A spin-7 Bose gas with collision energies 8, 4, 0, 6, 2, 1, 4, 1: bounds for all particle numbers

N bosons of spin f = 7 share one spatial mode, so each has 15 states. With n_F the number of pairs of total spin F = 0, 2, 4, 6, 8, 10, 12, 14,
H = 8 n₀ + 4 n₂ + 6 n₆ + 2 n₈ + n₁₀ + 4 n₁₂ + n₁₄.
Bound the ground-state energy E_N for every N, and the energy per pair e = lim 2E_N/N².

After allowing for any numerical error, bounds are rounded outwards (lower ones down, upper ones up), and the certificate's constant and x_F terms down. Gaps and percentages come from the printed numbers.

The energy per pair is linear in the fractions x_F of pairs with each F, and any condensate bounds it from above. In one Zeeman state the x_F are squared Clebsch–Gordan coefficients, and the energies are about 1 for |7⟩, 2.444 for |6⟩, 1.754 for |5⟩, 1.862 for |4⟩, 2.747 for |3⟩, 2.017 for |2⟩, 2.342 for |1⟩ and 2.659 for |0⟩. The lowest has x = (0, 0, 0, 0, 0, 0, 0, 1). Among all superpositions of two Zeeman states, the following have the two lowest interior minima. The state √p |6⟩ + √(1 − p) |4⟩ has at most (22/9) p² + 1.8619 (1 − p)² + (140/69) p(1 − p), which is at most 1.547 at p = 0.372. The state √p |5⟩ + √(1 − p) |2⟩ has at most (121/69) p² + 2.0166 (1 − p)² + 3.0662 p(1 − p), which is at most 1.685 at p = 0.687. A search over all 15 amplitudes finds nothing below the best of these, so e ≤ 1.000, with x ≈ (0, 0, 0, 0, 0, 0, 0, 1.000).

For k = 1, …, 14, the rank-k multipole's square, N + 2 Σ R_k(F) n_F with the 6j symbol R_k(F) = 15{7 7 F; 7 7 k}, isn't negative. So G_k = Σ R_k(F) x_F ≥ −1/(N − 1), which tends to 0. Minimizing over the x_F under such conditions bounds e from below. Start from e ≥ 0 at x₄ = 1, and each time impose the violated one that gains most. Only the closest runners-up are named, and bounds come from the unrounded minima.
1. G₆ = (369512 x₀ + 29051 x₂ − 159158 x₄ + 70665 x₆ + 62700 x₈ − 123101 x₁₀ + 147862 x₁₂ + 20449 x₁₄)/369512 is −0.431 there. Imposing G₆ ≥ 0 gives e ≥ 0.886, at x₄ ≈ 0.114 and x₁₄ ≈ 0.886. In its place, G₁₂ (which was −0.18) would give 0.858, G₁₁ (which was −0.23) would give 0.671 and G₁ (which was −0.82) would give 0.484.
2. G₁₂ ≈ x₀ − 0.2668 x₂ − 0.1796 x₄ + 0.4002 x₆ + 0.2117 x₈ + 0.0296 x₁₀ + 0.0011 x₁₂ + 5×10⁻⁶ x₁₄ is −0.020 there. Imposing G₁₂ ≥ 0 gives e ≥ 0.978, at x₄ ≈ 0.142, x₈ ≈ 0.121 and x₁₄ ≈ 0.737. In its place, G₁₁ (which was −0.026) would give 0.949 and G₉ (which was −0.030) would give 0.927.
3. G₉ ≈ −x₀ + 0.4508 x₂ − 0.2781 x₄ + 0.2069 x₆ − 0.2348 x₈ + 0.3669 x₁₀ + 0.0921 x₁₂ + 0.0015 x₁₄ is −0.0668 there. Imposing G₉ ≥ 0 gives e ≥ 0.979, at x₄ ≈ 0.065, x₈ ≈ 0.045, x₁₀ ≈ 0.074 and x₁₄ ≈ 0.816. In its place, G₈ (which was −0.023) would give 0.979.
All 14 now hold. As Σ x_F = 1,
8 x₀ + 4 x₂ + 6 x₆ + 2 x₈ + x₁₀ + 4 x₁₂ + x₁₄ ≥ 0.9794 + 0.365 G₆ + 4.55 G₁₂ + 0.0201 G₉ + 2.1257 x₀ + 4.1968 x₂ + 3.1259 x₆ + 2.8676 x₁₂,
so for every N, 0.9794 N(N − 1) − 4.9351 N ≤ 2E_N ≤ N(N − 1). This certificate is rounded.

Unrounded, the best condensate has, for k ≤ 8, G₁ ≈ 0.88, G₂ ≈ 0.67, G₃ ≈ 0.45, G₄ ≈ 0.26, G₅ ≈ 0.13, G₆ ≈ 0.055, G₇ ≈ 0.020, G₈ ≈ 0.0061. Its excess of 0.0206 over 0.9794 comes from the certificate's terms (multiplier times value in the unrounded state), led by 0.365·0.0553 for G₆ (98%). The other 2% is rounding and smaller terms.

Any q of the bosons have at least the q-particle ground energy, so that energy per pair also bounds e. It can be taken for the plain H, or after subtracting the best multiples of the G_k.
q | levels | e ≥, plain | e ≥, with G_k | gap | time
2 | 8 | 0.000 | 0.979 | 1.5% | 2 ms
3 | 32 | 0.762 | 0.980 | 1.4% | 0.1 s
4 | 126 | 0.999 | 0.999 | 0.071% | 60 ms
Gaps are shares of 29/12 − 1.000, the gain over the mean pair energy. So 0.999 ≤ e ≤ 1.000, with the lower bound from the row q = 4, whose own certificate isn't printed.

At finite N, the bounds on E_N are:
N | ≥ (same certificate) | ≥ (linear program at this N) | ≤ (diagonalization) | ≤ (condensate)
4 | −4.0 | 1.7 | 6.0 | 6.0
5 | −2.6 | 3.7 | 10.0 | 10.0
6 | −0.2 | 7.1 | 15.0 | 15.0
8 | 7.6 | 16.5 | 28.0 | 28.0